Three lower bounds compared for a cosh-type well in four-dimensional hyperbolic space

(a) A particle in four-dimensional hyperbolic space of curvature −1 has H = −∇² + V with V = cosh⁴r − 36 sech²r (ħ²/2m = 1), where r is the distance from a fixed point. E₀ is its lowest energy. Bound E₀ by a solvable potential, by a factorization and by Temple's inequality.
(b) As in (a), with V = 2 cosh⁴r − 36 sech²r.

Bounds are rounded outwards (lower ones down, upper ones up), and energy variances are rounded up. Gaps, percentages and ratios of misses come from the rounded numbers as printed.

(a) The ground state has no node, so work among radial states. Here ∇²ψ = ψ″ + 3ψ′ coth r, with weight sinh³r. Put y = sech²r ∈ (0, 1], so that y′ = −2y tanh r, tanh²r = 1 − y and V = 1/y² − 36y.

The Pöschl–Teller potential V₀ = −42y has levels eₙ = 9/4 − (9/2 − 2n)² for n < 9/4, and a continuum from 9/4. Since
  y²(V − V₀ − 31/5) = 1 − 31y²/5 + 6y³ = (y − 2/3)²(1 + 6y) + (4/5)(y − 5/6)² ≥ 0
min–max gives E₀ ≥ −18 + 31/5 = −59/5.

For real W(r), integrating ‖ψ′ + Wψ‖² by parts gives H = A†A + U, with A = d/dr + W and U = V + div W − W², where div W = W′ + 3W coth r. As A†A ≥ 0, E₀ ≥ inf U, and a number lies under U if the difference can be written with no negative term. With W = (a/y + b) tanh r, U = (1 − a²)/y² + (a² − 2ab + 5a)/y + 2ab − b² − a + 3b + (b² + b − 36)y, and inf U is largest near a = 0.585 and b = 5.35. For W = (17/(30y) + 161/30) tanh r,
  div W = 17/(6y) + 233/15 + 161y/30 and W² = 289/(900y²) + 1037/(180y) + 20447/900 − 25921y/900
  U = 611/(900y²) − 527/(180y) − 6467/900 − 1649y/900
  y²(U + 282/25) = 611/900 − 527y/180 + 737y²/180 − 1649y³/900 = (y − 3/5)²(109459/58500 − 1649y/900) + (361/14625)(y − 44/95)² ≥ 0
so E₀ ≥ −282/25 = −11.28.

Let E₁ be the next level in this sector. The Pöschl–Teller potential V₀ = −56y has levels eₙ = 9/4 − (11/2 − 2n)² for n < 11/4, and a continuum from 9/4. Since
  y²(V − V₀ − 55/4) = 1 − 55y²/4 + 20y³ = 20y(y − 1/2)² + (25/4)(y − 2/5)² ≥ 0
min–max gives E₁ ≥ −10 + 55/4 = 15/4. If E₁ ≥ ρ, then (H − E₀)(H − ρ) ≥ 0, so a state of mean energy η < ρ and variance σ² gives Temple's bounds η − σ²/(ρ − η) ≤ E₀ ≤ η.

For ψ = φ = (sech r)^(13/2), (H + 91/4)ψ = (1/y² + 51y/4)φ. Averaging over the normalized φ², ⟨yⁿ⁺¹⟩/⟨yⁿ⟩ = (n + 5)/(n + 7), so ⟨1/y⁴⟩ = 15, ⟨1/y²⟩ = 5/2, ⟨1/y⟩ = 3/2, ⟨y⟩ = 5/7 and ⟨y²⟩ = 15/28. Then
  (ψ, (H + 91/4)ψ) = ⟨1/y² + 51y/4⟩ = 5/2 + 255/28 = 325/28
  ‖(H + 91/4)ψ‖² = ⟨1/y⁴ + 51/(2y) + 2601y²/16⟩ = 15 + 153/4 + 39015/448 = 62871/448
so η = −91/4 + 325/28 = −78/7 and σ² = 62871/448 − (325/28)² < 5.62. Thus E₀ ≥ −78/7 − 5.62/(15/4 + 78/7) > −11.521.

So −11.280 ≤ E₀ ≤ −11.142, a gap of 0.58% of the zero-point energy (23.8). Numerically (uncertified) E₀ ≈ −11.2148. On the same scale the lower bounds −11.800, −11.280 and −11.521 miss it by 2.5%, 0.27% and 1.3%, and the upper by 0.31%. Here the factorization comes 0.3062/0.0652 ≈ 4.7 times closer than Temple's inequality.

(b) Put y = sech²r ∈ (0, 1], so that y′ = −2y tanh r, tanh²r = 1 − y and V = 2/y² − 36y.

The Pöschl–Teller potential V₀ = −195y/4 has levels eₙ = 9/4 − (5 − 2n)² for n < 5/2, and a continuum from 9/4. Since
  y²(V − V₀ − 519/40) = 2 − 519y²/40 + 51y³/4 = (y − 2/3)²(2 + 51y/4) + (81/40)(y − 20/27)² ≥ 0
min–max gives E₀ ≥ −91/4 + 519/40 = −391/40.

With W = (a/y + b) tanh r, U = (2 − a²)/y² + (a² − 2ab + 5a)/y + 2ab − b² − a + 3b + (b² + b − 36)y, and inf U is largest near a = 0.984 and b = 5.27. For W = (49/(50y) + 132/25) tanh r,
  div W = 49/(10y) + 743/50 + 132y/25 and W² = 2401/(2500y²) + 23471/(2500y) + 10956/625 − 17424y/625
  U = 2599/(2500y²) − 11221/(2500y) − 3337/1250 − 1776y/625
  y²(U + 22419/2500) = 2599/2500 − 11221y/2500 + 3149y²/500 − 1776y³/625 = (y − 3/5)²(144387/50000 − 1776y/625) + (17/50000)(y − 1/5)² ≥ 0
so E₀ ≥ −22419/2500 > −8.968.

The Pöschl–Teller potential V₀ = −72y has levels eₙ = 9/4 − (13/2 − 2n)² for n < 13/4, and a continuum from 9/4. Since
  y²(V − V₀ − 207/8) = 2 − 207y²/8 + 36y³ = 36y(y − 1/2)² + (81/8)(y − 4/9)² ≥ 0
min–max gives E₁ ≥ −18 + 207/8 = 63/8.

For ψ = φ = sech⁷r, (H + 28)ψ = (2/y² + 20y)φ. Averaging over the normalized φ², ⟨yⁿ⁺¹⟩/⟨yⁿ⟩ = (2n + 11)/(2n + 15), so ⟨1/y⁴⟩ = 143/15, ⟨1/y²⟩ = 143/63, ⟨1/y⟩ = 13/9, ⟨y⟩ = 11/15 and ⟨y²⟩ = 143/255. Then
  (ψ, (H + 28)ψ) = ⟨2/y² + 20y⟩ = 286/63 + 44/3 = 1210/63
  ‖(H + 28)ψ‖² = ⟨4/y⁴ + 80/y + 400y²⟩ = 572/15 + 1040/9 + 11440/51 = 289172/765
so η = −28 + 1210/63 = −554/63 and σ² = 289172/765 − (1210/63)² < 9.12. Thus E₀ ≥ −554/63 − 9.12/(63/8 + 554/63) > −9.341.

So −8.968 ≤ E₀ ≤ −8.793, a gap of 0.70% of the zero-point energy (25.1). Numerically (uncertified) E₀ ≈ −8.9069. On the same scale the lower bounds −9.775, −8.968 and −9.341 miss it by 3.5%, 0.24% and 1.7%, and the upper by 0.45%. Here the factorization comes 0.4341/0.0611 ≈ 7.1 times closer than Temple's inequality.